⁶²Ga in the p3/2–f5/2–p1/2 shell model with a surface delta force

⁶²Ga is modelled as three protons and three neutrons outside an inert ⁵⁶Ni core, in the finite basis of the orbits 1p3/2, 0f5/2 and 1p1/2 at ε = 0, 0.8 and 1.1 MeV. They interact only through the surface delta force −4πA δ(Ω₁₂), with all radial integrals set to 1 and A = 0.2 MeV for pairs of isospin 0 and 0.25 MeV for isospin 1. Bound the ground-state energy E, the lowest of 6,116 levels.

Bounds are rounded outwards (lower ones down, upper ones up). Gaps come from the printed numbers, and each set of other percentages is rounded to sum to 100%, counting any unlisted rest.

Diagonal elements of the interaction V, in MeV:
p3/2–p3/2, J = 0…3: −0.50, −0.24, −0.10, −0.24
p3/2–f5/2, J = 1…4: −0.72, −0.29, −0.15, −0.29 (T = 0) and 0, −0.09, 0, −0.29 (T = 1)
p3/2–p1/2, J = 1, 2: −0.40, −0.24 (T = 0) and 0, −0.20 (T = 1)
f5/2–f5/2, J = 0…5: −0.75, −0.33, −0.17, −0.18, −0.07, −0.29
f5/2–p1/2, J = 2, 3: −0.16, −0.40 (T = 0) and −0.30, 0 (T = 1)
p1/2–p1/2, J = 0, 1: −0.25, −0.20
Between J = 0 pairs in p3/2, f5/2, p1/2, V ≈ [−0.50, −0.61, −0.35; −0.61, −0.75, −0.43; −0.35, −0.43, −0.25].

Average over all determinants of protons (p3/2)³, neutrons (p3/2)³. Pair counts times means of the unrounded V, isospin 0 then 1, are 5.625·(−0.240) + 9.375·(−0.167) for p3/2–p3/2. With Σε = 0, this centroid gives E ≤ −2.91.

H is the sum over 15 pairs of V + (ε₁ + ε₂)/5, whose lowest eigenvalues, with their (J, T), are at least −1.287 (0, 1), −0.980 (1, 0), −0.613 (2, 1) and −0.533 (1, 0). So E ≥ 15·(−1.287) ≥ −19.31. By Yang's bound one pair state holds at most 6·20/(2·24) = 5/2 pairs, so filling the multiplets gives E ≥ (15/2)·(−1.287) + (15/2)·(−0.980) ≥ −17.01.

Minimizing ⟨H⟩ over two-body density matrices that obey necessary conditions gives a lower bound. Coupled to good angular momentum, the matrix has 63 entries. D, Q and G require ⟨O†O⟩ ≥ 0 for O = aa, a†a† and a†a, and T1 and T2 require ⟨O†O + OO†⟩ ≥ 0 for a†a†a† and a†a†a, in blocks labelled by the rank and isospin of O. Where a row's optimum clearly violates a block not yet imposed, one is named.
conditions | blocks, largest size | E ≥ | gap | violated eigenvalue | time
D | 10, 5 | −19.31 | 737% | G(1, 0): −1.3 | 30 ms
DQ | 20, 5 | −19.31 | 737% | G(1, 0): −1.3 | 50 ms
DG | 22, 8 | −6.62 | 89% | T2(3/2, 1/2): −0.093 | 90 ms
DQG | 32, 8 | −6.62 | 89% | T2(3/2, 1/2): −0.093 | 0.1 s
+T1 | 45, 22 | −6.62 | 89% | T2(3/2, 1/2): −0.093 | 0.2 s
+T2 | 60, 66 | −5.85 | 50% | – | 1 s
From above, Hartree–Fock (0.4 s) gives −3.40 and diagonalization (6,116 states, 0.3 s) gives −4.87. So −5.85 ≤ E ≤ −4.87 MeV, with the lower bound from the +T2 row, whose own certificate isn't printed. Gaps to that upper bound are shares of 1.96 MeV, the trial state's gain below the centroid.

In the trial state, the DQG certificate's squares make up its gap of 1.75 MeV (G 76%, D 24%). Of its 12 G blocks, these matter most. Listed, from unrounded values, are the lowest eigenvalue at the DQ optimum, the MeV lost if the block is dropped, its squares' value in the trial state, and the main transitions in its leading square.
block | eigenvalue | loss | value | transitions
(1, 0) | −1.34 | 2.5 | 0.07 | 81% f5/2→f5/2, 13% p3/2→p3/2, 5% p1/2→p1/2
(0, 1) | 0.50 | 1.3 | 0.38 | 46% f5/2→f5/2, 28% p3/2→p3/2, 26% p1/2→p1/2
(1, 1) | −0.22 | 0.43 | 0.51 | 39% f5/2→p3/2, 22% f5/2→f5/2, 20% p1/2→p1/2
(3, 0) | −1.34 | 0.30 | 0.12 | 43% f5/2→p3/2, 23% f5/2→f5/2, 18% p3/2→p3/2
(2, 0) | −1.07 | 0.21 | 0.13 | 31% f5/2→p3/2, 20% p1/2→p3/2, 13% p3/2→f5/2
(2, 1) | −0.18 | 0.046 | 0.11 | 29% p1/2→p3/2, 28% f5/2→p1/2, 28% f5/2→p3/2

The orbits' occupations (uncertified), and the number of pairs in the fullest J = 0 isotriplet, with I the total spin:
optimum | p3/2 | f5/2 | p1/2 | pairs | ⟨I²⟩
DQ | 2.68 | 2.58 | 0.74 | 15.00 | −132.6
DQG | 3.08 | 2.14 | 0.78 | 2.51 | 0.0
+T1 | 3.08 | 2.14 | 0.78 | 2.51 | 0.0
+T2 | 3.64 | 1.79 | 0.57 | 2.27 | 0.6
Hartree–Fock | 3.82 | 1.54 | 0.64 | 0.92 | 18.6
diagonalization | 4.01 | 1.51 | 0.47 | 2.22 | 0.0

With ⟨H⟩ ≤ −4.87 added, the last rung proves that the lowest state has, on average, 1.63 to 5.47 nucleons in p3/2, 0.31 to 3.67 in f5/2 and 0.00 to 1.96 in p1/2. So p3/2 holds at least 0.53 fewer than the 6 of simple filling.